Frustrating spins 1/2 and 1 on a pair of butterflies linked at the bodies

Sites 1, 2, 5, 6 have spin s = 1/2; sites 3, 4, 7, 8 have spin s = 1. H = Σ J Sᵢ·Sⱼ over 12 bonds:
J = 3 on 2–3, 2–4, 5–7, 5–8
J = 1 on 1–2, 1–5, 2–6, 5–6
J = x on 1–3, 1–4, 6–7, 6–8
As x rises from 0, bound the first point x* at which the ground state's total spin changes.

Bounds are rounded outwards (lower ones down, upper ones up), and the intercepts and slopes of the states' lines are rounded up. Percentages come from the printed bounds.

Write H = A + xB. For x ≤ 0, Lieb–Mattis applies to the sublattices {1,3,4,6,7,8} and {2,5}, of spins 2×1/2 + 4×1 = 5 and 2×1/2 = 1, so S = 4. Let E be the lowest energy with S = 4, and F that of the other 6 sectors. Certified diagonalization (<0.1 s) gives, at x = 0:
S | multiplets | energy ≥ | slope ⟨B⟩ ≤
0 | 30 | −9.001 | 0.001
1 | 72 | −9.115 | 0.109
2 | 76 | −9.330 | 0.717
3 | 52 | −9.539 | 1.316
4 | 24 | −9.742 | 1.907
5 | 7 | −1.433 | 1.989
6 | 1 | 6.999 | 2.001

Split B into solvable pieces, with S(…) summing spins:
  S₁·S(3,4) ≥ −(1/2)×(2 + 1) = −1.5; likewise S₆·S(7,8)
So B ≥ −2×1.5 = −3. By Weyl, F ≥ −9.539 − 3x while E's state at x = 0 gives E ≤ −9.741 + 1.907x, so x* ≥ 0.202/4.907 ≥ 0.0411.

E and F are concave, so they lie above their chords and below their states' lines ⟨A⟩ + x⟨B⟩. The spin holds while one of E's lines is under F's chords, and has changed once one of F's lines is under E's chords. A coarse scan first finds the spin changed at x = 0.5, so start there.
x = 0.5: E ≥ −8.797 with line −9.732 + 1.871x, and F ≥ −10.324 (S = 0) with line −8.841 − 2.962x.
  −9.741 + 1.907x minus F's chord is −0.202 at 0 and 1.5365 at 0.5, so x* ≥ 0.5×0.202/1.7385 ≥ 0.058.
  −8.841 − 2.962x minus E's chord is 0.901 at 0 and −1.525 at 0.5, so x* ≤ 0.5×0.901/2.426 ≤ 0.19.
x = 0.1: E ≥ −9.552 with line −9.741 + 1.901x, and F ≥ −9.433 (S = 3) with line −9.507 + 0.746x.
  [0, 0.1] is safe: at worst, at 0.1, −9.550 < −9.433.
  −9.741 + 1.901x minus F's chord is −0.1179 at 0.1 and 1.5335 at 0.5, so x* ≥ 0.1 + 0.4×0.1179/1.6514 ≥ 0.128.
  −8.841 − 2.962x minus E's chord is 0.4148 at 0.1 and −1.525 at 0.5, so x* ≤ 0.1 + 0.4×0.4148/1.9398 ≤ 0.186.
x = 0.2: E ≥ −9.362 with line −9.74 + 1.895x, and F ≥ −9.443 (S = 0) with line −8.868 − 2.87x.
  −9.741 + 1.901x minus F's chord is −0.1179 at 0.1 and 0.0822 at 0.2, so x* ≥ 0.1 + 0.1×0.1179/0.2001 ≥ 0.158.
  −8.868 − 2.87x minus E's chord is 0.397 at 0.1 and −0.08 at 0.2, so x* ≤ 0.1 + 0.1×0.397/0.477 ≤ 0.184.
x = 0.17: E ≥ −9.4187 with line −9.7409 + 1.8962x, and F ≥ −9.3974 (S = 3) with line −9.4452 + 0.2821x.
  [0.1, 0.17] is safe: at worst, at 0.17, −9.418 < −9.398.
  −9.7409 + 1.8962x minus F's chord is −0.021146 at 0.17 and 0.08134 at 0.2, so x* ≥ 0.17 + 0.03×0.021146/0.102486 ≥ 0.1761.
  −8.868 − 2.87x minus E's chord is 0.0628 at 0.17 and −0.08 at 0.2, so x* ≤ 0.17 + 0.03×0.0628/0.1428 ≤ 0.1832.
x = 0.185: E ≥ −9.3902 with line −9.7407 + 1.8952x, and F ≥ −9.3996 (S = 0) with line −8.8718 − 2.8523x.
  −9.7409 + 1.8962x minus F's chord is −0.021146 at 0.17 and 0.009497 at 0.185, so x* ≥ 0.17 + 0.015×0.021146/0.030643 ≥ 0.1803.
  −8.8718 − 2.8523x minus E's chord is 0.062009 at 0.17 and −0.0092755 at 0.185, so x* ≤ 0.17 + 0.015×0.062009/0.0712845 ≤ 0.1831.
x = 0.182: E ≥ −9.3959 with line −9.7408 + 1.8954x, and F ≥ −9.3944 (S = 3) with line −9.4329 + 0.2119x.
  [0.17, 0.182] is safe: at worst, at 0.182, −9.3958 < −9.3944.
  −9.7408 + 1.8954x minus F's chord is −0.0014372 at 0.182 and 0.009449 at 0.185, so x* ≥ 0.182 + 0.003×0.0014372/0.0108862 ≥ 0.1823.
  −9.4329 + 0.2119x minus E's chord is 0.0015658 at 0.182 and −0.0034985 at 0.185, so x* ≤ 0.182 + 0.003×0.0015658/0.0050643 ≤ 0.1830.

So 0.1823 ≤ x* ≤ 0.1830. The width is 0.38% of the lower end, and Weyl's bound reached 23% of that end. To first order in x, S = 3 would cross at (−9.539 + 9.742)/(1.907 − 1.316) ≈ 0.343. Classical spins start to cant near 0.231. Further diagonalization finds a ground state with S = 0 at x = 0.184, 0.5, 1, 1.5, 2, 3, 5 and 10.